Weighted cluster bounds for the extended Hubbard model of polyphenanthrene

An infinite chain of C4H2 units is modelled by one π orbital on each of the sites A, B, C, D (carbon). Each cell's bonds, with the far end's cell offset in brackets, are of four types:
  α: C–D, with t = 2.6
  β: A–B, with t = 2.4
  γ: A–C, D–B(1), with t = 2.2
  δ: B–A(1), with t = 2.2
Coordination numbers are 3 for A and B, and 2 for C and D.

  H = Σ_bonds [−t T_ij + V q_i q_j] + Σ_sites (U/2) q_i²,

with T_ij = Σ_σ (c†_iσ c_jσ + h.c.) and q_i = n_i − 1. Here V = 2 and U = 6. Energies are in eV. There are n = 7/8 electrons per site, or 7/2 per cell (the neutral chain has 4 per cell, so it is doped), and e is the ground-state energy per site. How well do clusters of 2 to 8 sites bound e from below?

Bounds are rounded outwards (lower ones down, upper ones up), and levels are rounded down unless marked “about”. Unless stated otherwise, gaps and percentages come from the printed numbers.

Single bonds. Sharing each site's terms equally among its bonds writes H − μ Σ q_i, with μ = −7.5, as a sum of two-site operators h.
  α, 1 per cell (1 = C, 2 = D): h = −2.6 T_12 + 2 q_1 q_2 + 1.5(q_1² + q_2²) + 3.75(q_1 + q_2). With N = 0 to 4 electrons the lowest levels are −2.5, −4.85, 0.5 − 0.1√2729 ≥ −4.7240, 2.65 and 12.5.
  β, 1 per cell (1 = A, 2 = B): h = −2.4 T_12 + 2 q_1 q_2 + (q_1² + q_2²) + 2.5(q_1 + q_2). The levels are −1, −3.9, −4.8, 1.1 and 9.
  γ, 2 per cell (1 = A, 2 = C): h = −2.2 T_12 + 2 q_1 q_2 + q_1² + 1.5 q_2² + 2.5 q_1 + 3.75 q_2. The levels are −1.75, −4.1068, −4.3132, 2.0073 and 10.75.
  δ, 1 per cell (1 = B, 2 = A): h = −2.2 T_12 + 2 q_1 q_2 + (q_1² + q_2²) + 2.5(q_1 + q_2). The levels are −1, −3.7, −4.4, 1.3 and 9.
A cell has ⟨Σ q_i⟩ = −0.5, so e ≥ [−4.85 − 4.8 + 2 × (−4.3132) − 4.4 + 7.5 × 0.5]/4 = −4.7316.

Upper bounds come from trial states. Uncorrelated sites, filled at random so as to minimize just the on-site terms, have energy 53/128. A Hartree–Fock state (local spins up to 0.03, a net spin of 0.02 per site) gives e ≤ −2.0254. Matrix-product states of bond dimension 16, 40 and 100 give e ≤ −2.0398, −2.1284 and −2.1531. A gap is the distance from a lower bound to −2.1531, relative to the energy 53/128 + 2.1531 ≈ 2.5672 gained over the uncorrelated sites.

Anderson's clusters. Averaging a ground state over the lattice's symmetries keeps its energy and gives equivalent terms equal means. The equivalent sites are A ~ B and C ~ D. So if a cluster operator h has the same total coefficient, for each type of term, as one cell of H − μ Σ q_i, then 4e + 0.5μ = ⟨h⟩, which is at least the lowest level λ of h over all sectors of particle number and Sᶻ. Each bound has its own best μ, and a cluster's means refer to a mixture of the lowest states of h with the right density. Several clusters (I, II, …) may share h, and then their λ add. In equal sharing, each of them counts once for every symmetric copy that it has per cell. The table gives the lower bound on e when each total is shared equally, and when the shares are optimized. Sites are named by position, so B1 is site B of cell 1.
row | sites | shape | bonds | largest sector | equal weights | optimized | gap | seconds
(a) | A0 C0 D0; A0 B0 A1; A0 B0 C0 | path; path; path | 1α 1γ; 1β 1δ; 1β 1γ | 9 | −3.5641 | −3.2818 | 44% | 0.5
(b) | B0 A1 B1 C1; A0 B0 C0 D0 | star; path | 1β 1γ 1δ; 1α 1β 1γ | 36 | −3.1042 | −2.7209 | 22% | 0.5
(c) | B0 A1 B1 C1; A0 C0 D0 B1 | star; path | 1β 1γ 1δ; 1α 2γ | 36 | −2.9337 | −2.6573 | 20% | 0.3
(d) | B0 A1 B1 C1 D1 | tree | 1α 1β 1γ 1δ | 100 | −2.7984 | −2.6128 | 18% | 0.3
(e) | A0 B0 A1 B1 C1 D1 | tree | 1α 2β 1γ 1δ | 400 | −2.9186 | −2.5993 | 17% | 0.8
(f) | A0 C0 D0 A1 B1 A2 | tree | 1α 1β 2γ 1δ | 400 | −2.7340 | −2.4954 | 13% | 0.9
(g) | A0 B0 C0 D0 A1 B1 C1 | 6-ring, one dangling site | 1α 2β 3γ 1δ | 1225 | −2.7322 | −2.5219 | 14% | 3
(h) | C0 D0 A1 B1 A2 B2 C2 | tree | 1α 2β 2γ 1δ | 1225 | −2.8278 | −2.5262 | 15% | 3
(i) | D0 A1 B1 C1 D1 A2 B2 C2 | 6-ring, two dangling sites | 1α 2β 4γ 1δ | 4900 | −2.6820 | −2.4986 | 13% | 9
With equal weights (e) and (h) each lose to some smaller cluster. Optimized, (c) with 4 sites beats every equal-weight row.

Number the sites as listed, from 1. Row (c) has bonds β 23, γ 24, δ 12 in I and α 23, γ 12 34 in II. Its optimized weights, at μ = −2.29, round to
  h on I = −2.4 T_23 − 2.43 T_24 − 2.2 T_12 + 0.23 q_1² + 4.62 q_2² + 0.35 q_3² + 0.38 q_4² + 2 q_2 q_3 + 1.22 q_2 q_4 + 2 q_1 q_2 + 0.32 q_1 + 2.75 q_2 + 0.47 q_3 + 0.18 q_4.
  h on II = −2.6 T_23 − 1.97(T_12 + T_34)/2 + 0.8(q_1² + q_4²)/2 + 5.62(q_2² + q_3²)/2 + 2 q_2 q_3 + 2.78(q_1 q_2 + q_3 q_4)/2 + 1.04(q_1 + q_4)/2 + 4.4(q_2 + q_3)/2.
With 0, 1, 2, … electrons the lowest levels are about 7.08, −2.20, −6.807, −6.778, −6.807, −6.791, −6.811, 0.51, 14.52 on I; 5.76, −1.02, −4.61, −4.967, −4.966, −3.84, −2.18, 5.53, 16.64 on II. The proved minima give e ≥ [−6.8113 − 4.9672 + 2.29 × 0.5]/4 ≥ −2.6584. A separate certificate, not shown, has less rounded coefficients, and its own minima over all particle numbers give −2.6573.

Row (d) has bonds α 45, β 23, γ 24, δ 12. Its optimized weights, at μ = −2.86, round to
  h = −2.6 T_45 − 2.4 T_23 − 4.4 T_24 − 2.2 T_12 + 0.4 q_1² + 5.15 q_2² + 0.45 q_3² + 4.83 q_4² + 1.17 q_5² + 2 q_4 q_5 + 2 q_2 q_3 + 4 q_2 q_4 + 2 q_1 q_2 + 0.49 q_1 + 4.66 q_2 + 0.57 q_3 + 3.98 q_4 + 1.74 q_5.
The levels are about 10.56, −2.40, −9.86, −11.24, −11.880, −11.884, −11.72, −8.14, −3.14, 11.96, 33.44. The proved minimum gives e ≥ [−11.8840 + 2.86 × 0.5]/4 = −2.6135. A separate certificate with less rounded coefficients gives −2.6128.

Row (e) has bonds α 56, β 12 34, γ 35, δ 23. Its optimized weights, at μ = −3.02, round to
  h = −2.6 T_56 − 0.26 T_12 − 2.14 T_34 − 4.4 T_35 − 2.2 T_23 − 0.04 q_1² + 0.58 q_2² + 5.07 q_3² + 0.39 q_4² + 4.81 q_5² + 1.19 q_6² + 2 q_5 q_6 + 2 q_3 q_4 + 4 q_3 q_5 + 2 q_2 q_3 + 0.09 q_1 + 0.75 q_2 + 4.49 q_3 + 0.71 q_4 + 4.19 q_5 + 1.85 q_6.
The levels are about 9.92, −2.94, −10.25, −11.43, −11.912, −11.907, −11.906, −11.53, −11.00, −7.37, −2.34, 12.74, 34.08. The proved minimum gives e ≥ [−11.9122 + 3.02 × 0.5]/4 ≥ −2.6006. A separate certificate with less rounded coefficients gives −2.5993.

Row (f) has bonds α 23, β 45, γ 12 35, δ 56. In its certificate, at μ = −2.13, h is the sum over rows of the coefficient times the average of the operators.
operators | equal share | mean at equal shares (uncertified) | optimized coefficient, rounded
T_ij on γ bonds, total −4.4:
  T_12 | 1/2 | 1.44 | −0.94
  T_35 | 1/2 | 0.84 | −3.46
q_i² on A and B, total 6:
  q_1² | 1/4 | 0.46 | 0.02
  q_4² | 1/4 | 0.38 | 0.36
  q_5² | 1/4 | 0.49 | 5.33
  q_6² | 1/4 | 0.25 | 0.29
q_i² on C and D, total 6:
  q_2² | 1/2 | 0.43 | 2.42
  q_3² | 1/2 | 0.45 | 3.58
q_i q_j on γ bonds, total 4:
  q_1 q_2 | 1/2 | −0.24 | 0.74
  q_3 q_5 | 1/2 | −0.15 | 3.26
q_i on A and B, total 4.26:
  q_1 | 1/4 | −0.28 | −0.01
  q_4 | 1/4 | −0.18 | 0.43
  q_5 | 1/4 | 0.08 | 3.52
  q_6 | 1/4 | −0.06 | 0.32
q_i on C and D, total 4.26:
  q_2 | 1/2 | 0.003 | 1.72
  q_3 | 1/2 | −0.28 | 2.54
The terms that leave no choice add −2.6 T_23 − 2.4 T_45 − 2.2 T_56 + 2 q_2 q_3 + 2 q_4 q_5 + 2 q_5 q_6.
The levels are about 13.48, 1.13, −6.44, −9.40, −11.045, −11.046, −11.047, −11.034, −11.00, −7.00, −0.66, 11.94, 30.52. The proved minimum gives e ≥ [−11.0471 + 2.13 × 0.5]/4 ≥ −2.4956. A separate certificate with less rounded coefficients gives −2.4954. Equal weights let ⟨T_12⟩ exceed ⟨T_35⟩ by 0.60, and the optimum brings both to about 1.00.

Reweighting (f) gains 0.2386, or 41% of its gap at equal weights. By the unrounded bounds of separate runs, reweighting only T_ij gives 38% of that gain, only q_i gives 21%, only q_i² gives 9% and only q_i q_j gives 6%. Reweighting all but T_ij gives 70%, all but q_i gives 53%, all but q_i² gives 63% and all but q_i q_j gives 97%.

The gap 0.3423 of (f) splits among the terms of H by the difference of their uncertified means:
term | coefficient per site | mean in the bound | in the best trial state | part of the gap
T_ij on α bonds | −0.65 | 1.441 | 1.195 | 0.160
T_ij on β bonds | −0.6 | 1.174 | 1.087 | 0.052
T_ij on γ bonds | −1.1 | 1.003 | 1.127 | −0.136
T_ij on δ bonds | −0.55 | 1.100 | 0.723 | 0.207
q_i² on A and B | 1.5 | 0.433 | 0.428 | −0.008
q_i² on C and D | 1.5 | 0.407 | 0.414 | 0.011
q_i q_j on α bonds | 0.5 | −0.218 | −0.154 | 0.032
q_i q_j on β bonds | 0.5 | −0.165 | −0.155 | 0.005
q_i q_j on γ bonds | 1 | −0.139 | −0.150 | −0.011
q_i q_j on δ bonds | 0.5 | −0.151 | −0.092 | 0.030

Result: −2.4954 ≤ e ≤ −2.1531 eV, a gap of 13%. The lower bound comes from the separate certificate for row (f). The best mean-field energy found, −2.0254, is too high by 0.1277 to 0.4700.